Young-diagram inequalities for the SU(3) twisted triangular tube

For each n ∈ ℤ, the sites aₙ, bₙ and cₙ have three states (colours), P swaps two sites, and

H = Σₙ [P(aₙ, bₙ) + P(bₙ, cₙ) + P(aₙ, cₙ) + 2 [P(aₙ, aₙ₊₁) + P(bₙ, bₙ₊₁) + P(cₙ, cₙ₊₁) + P(aₙ, bₙ₊₁) + P(bₙ, cₙ₊₁) + P(cₙ, aₙ₊₁)]].

Bound the ground-state energy per cell, e, in exact rationals.

Bounds and percentage ranges are rounded outwards (lower ends down, upper ends up), but values after ≈ are rounded to the nearest. The gap and percentages come from the printed bounds.

Averaged over n, let x = ⟨P(aₙ, bₙ) + P(aₙ, cₙ) + P(bₙ, cₙ)⟩/3, y = ⟨P(aₙ, aₙ₊₁) + P(bₙ, bₙ₊₁) + P(cₙ, cₙ₊₁)⟩/3 and z = ⟨P(aₙ, bₙ₊₁) + P(bₙ, cₙ₊₁) + P(cₙ, aₙ₊₁)⟩/3, so that e = 3x + 6y + 6z. A block here is two groups of sites, with one coupling inside each and one between them. The sum P(A) of all swaps in a group equals Σ(column − row) over the boxes of its Young diagram, which has at most three rows and is written by row lengths. The swaps across are P(A; B) = P(A ∪ B) − P(A) − P(B), and α⊗β → γ gives the diagrams of A, B and A ∪ B. A block's lowest level, averaged over its images under the lattice's symmetries, is a linear inequality on the means, and a linear program combines these.

Single bonds give x ≥ −1, y ≥ −1 and z ≥ −1, so e ≥ −3 − 6 − 6 = −15. Such blocks of three gain nothing in x, y and z alone.

Blocks of four sites:
- P(a₁, c₁; b₁, a₂) is least for [11]⊗[2] → [211], at −2 + 1 − 1 = −2, tied with [2]⊗[11] → [211] and [2]⊗[2] → [22], so 2x + y + z ≥ −2 (the last optimum had −4).
- P(c₁, a₃; a₂, c₂) is least for [11]⊗[2] → [211], at −2 + 1 − 1 = −2, tied with [2]⊗[11] → [211] and [2]⊗[2] → [22], so y + z ≥ −1 (was −2).
Then e = (3/2)(2x + y + z) + (9/2)(y + z) ≥ −3 − 9/2 = −15/2 = −7.5. An optimal point is x = −1/2, y = −1/2, z = −1/2.

Blocks of five sites:
- 2P(c₁, b₂, a₃; a₂, c₂) + P(a₂, c₂) is least for [21]⊗[2] → [221], at 2(−2 − 0 − 1) + 1 = −5, tied with [3]⊗[11] → [311], so 5x + 4y + 4z ≥ −5 (was −13/2).
Then e = (3/5)(5x + 4y + 4z) + (18/5)(y + z) ≥ −3 − 18/5 = −33/5 = −6.6. An optimal point is x = −1/5, y = −4/5, z = −1/5.

Blocks of six sites:
- P(a₁, c₁, b₂, a₃, b₃; a₂) is least for [32]⊗[1] → [321], at 0 − 2 = −2, tied with [41]⊗[1] → [411], so x + 2y + 2z ≥ −2 (was −11/5).
Then e = 3(x + 2y + 2z) ≥ −6. An optimal point is x = −1/3, y = −1/3, z = −1/2.

All two-group blocks of up to six among nine consecutive sites (ordered a₁, b₁, c₁, a₂, …), with 9 unknowns, stay at −6.

From above, take products of antisymmetrized blocks. A swap is −1 inside one, and between blocks its mean is the chance of equal colours. Periods of 1, 2, 3 and 4 cells were searched.
- Single sites, repeated every three cells: give colour 1 to a₁, c₂, b₃, colour 2 to b₁, a₂, c₃ and colour 3 to c₁, b₂, a₃. Then x = 0, y = 0 and z = 0, so e ≤ 0.
- Pairs, repeated every three cells: antisymmetrize a₁a₂ in colours {1, 2}, c₂c₃ in colours {1, 2} and b₃b₄ in colours {1, 2}; give colour 3 to c₁, b₂, a₃. Then x = (3×1/2 + 6×0)/9 = 1/6, y = (−3×1 + 6×0)/9 = −1/3 and z = (6×0 + 3×1/2)/9 = 1/6, so e ≤ −1/2 = −0.5.
- Up to three sites, repeated every two cells: antisymmetrize a₁c₁a₂ in a singlet and b₁b₂c₂ in a singlet. Then x = (4×1/3 − 2×1)/6 = −1/9, y = (−2×1 + 4×1/3)/6 = −1/9 and z = (−2×1 + 4×1/3)/6 = −1/9, so e ≤ −5/3 ≈ −1.6667.

Numerically, weighted clusters of 9 sites certify e ≥ −5.315 (2 s for the best cluster tried), and a matrix-product state of bond dimension 32 certifies e ≤ −3.778 (6 s). The gap between the rational bounds −6 and −5/3 is 4.33, about 49% of the best upper bound's depth below the infinite-temperature energy of 5. By the numerical bounds, the rational lower bound's own error is 15 to 52% of that gap.

The matrix-product state has x = −0.161, y = −0.279 and z = −0.270 (uncertified).

With coupling J on the y and z bonds, e = 3x + 3Jy + 3Jz. The inequalities above give:

J | optimal x, y, z | e ≥
0 to 4/5 | −1, 0, 0 | −3
4/5 to 2 | −1/3, −1/3, −1/2 | −1 − (5/2)J
2 to 4 | 0, 0, −1 | −3J